Glauber dynamics of the Ising ferromagnet in a field on the body-centred cubic lattice

Every site of the body-centred cubic lattice (each site has 8 neighbours) has a spin + or −. A configuration's weight has a factor 5/4 per bond with equal spins and 3 per +. At rate 1 each site is redrawn given the rest. Bound the generator's least nonzero decay rate Δ, for all large periodic systems whose sides are multiples of 6 cells.

All bounds and ranges are rounded outwards (lower limits down, upper ones up). The percentage width comes from the printed bounds.

Dobrushin's bound. A one-site difference between two coupled copies heals at rate 1. It spreads to a neighbour no faster than its influence, the total variation by which it changes that neighbour's law. So Δ ≥ 1 − Σ influence. Throughout, outside neighbours are treated as independent, even if shared or adjacent, which only adds cases. A site's law, as one neighbour (the partner) changes, with one row for each value of its odds:
other neighbours | odds +:− without the partner | P(+) if the partner is +, − | influence (decimals rounded up)
+++++++ | 234375:16384 | 1171875/1237411, 46875/50971 | 0.0274
++++++− | 9375:1024 | 46875/50971, 1875/2131 | 0.0398
+++++−− | 375:64 | 1875/2131, 75/91 | 0.0557
++++−−− | 15:4 | 75/91, 3/4 | 27/364
+++−−−− | 12:5 | 3/4, 48/73 | 27/292
++−−−−− | 192:125 | 48/73, 768/1393 | 0.1063
+−−−−−− | 3072:3125 | 768/1393, 12288/27913 | 0.1112
−−−−−−− | 49152:78125 | 12288/27913, 196608/587233 | 0.1055
With the largest influences rounded up, 1 − (8·0.1112) gives Δ ≥ 0.1104.

Pairs. Minus the generator is a sum H of projectors hₓ = 1 − (conditional average over site x), which commute unless adjacent, so H² ≥ H + Σ{h,h′} over bonds. Also {h,h′} ≥ −c(h + h′), with c the two sites' maximal correlation given the rest. The largest distinct values:
their odds without each other | joint weights | c²
3072:3125, 3072:3125 | [[9437184,7680000], [7680000,9765625]] | 0.012344
So the largest c equals the largest influence, and this gains nothing on Dobrushin.

The coefficient of h may depend on the other sites, which h leaves alone. An exact check shows {h,h′} + ah + a′h′ ≥ 0 with these a, listed by the site's odds without its partner, for partner +, −:
234375:16384 → 0.065, −0.023; 9375:1024 → 0.078, −0.025; 49152:78125 → 0.611, 0.065; 375:64 → 0.095, −0.028; 3072:3125 → 0.349, −0.013; 15:4 → 0.121, −0.033; 192:125 → 0.231, −0.029; 12:5 → 0.163, −0.034
Over its bonds, a site's a add up, for example, to −0.023 + 7·0.078 = 0.523 amid +++++++−; −2·0.025 + 6·0.095 = 0.52 amid ++++++−−; −3·0.028 + 5·0.121 = 0.521 amid +++++−−−; −4·0.033 + 4·0.163 = 0.52 amid ++++−−−−; 3·0.231 − 5·0.034 = 0.523 amid +++−−−−−; 2·0.349 − 6·0.029 = 0.524 amid ++−−−−−−; 0.611 − 7·0.013 = 0.52 amid +−−−−−−−. The largest possible sum is 0.524, so Δ ≥ 0.476.

Clusters. A semidefinite program shares the products in H² among the bonds and the connected sets of k sites, so that each set's Σb{h,h′} + Σah is ≥ 0 for every boundary. Then Δ ≥ 1 − Σa, summed over the sets that contain a site.
k | shapes | boundary cases | Δ ≥ (each a constant) | Δ ≥ (each a depends on the neighbours) | unknowns in the latter | seconds
2 | 1 | 36 | 0.111 | 0.482 | 16 | 0.04
3 | 1 | 288 | 0.121 | 0.524 | 55 | 0.6
4 | 3 | 2758 | 0.130 | 0.560 | 129 | 36
Without the positive products of non-neighbours, k = 4 gives 0.506.

Upper bound. Δ ≤ ⟨H²⟩/⟨H⟩ for any test function. Take Σεₓuₓ, with u = 1, −1 on +, − and ε of one sign. With dₓ = hₓuₓ, the ratio is 1 + 2Σ_bonds Re(ε*ε′)⟨dd′⟩/Σ_sites |ε|²⟨d²⟩. Each average lies between its extremes over all boundary conditions of a surrounding patch:
patch | ⟨d²⟩ | ⟨dd′⟩ | Δ ≤
16 sites (0.1 s) | 0.249 to 0.586 | −0.0541 to −0.0081 | 0.890
20 sites (1 s) | 0.251 to 0.525 | −0.0407 to −0.0082 | 0.876
Per cell, the last is 1 + (−8·0.0082)/(0.525). So 0.560 ≤ Δ ≤ 0.876, a width of 36% of the upper bound.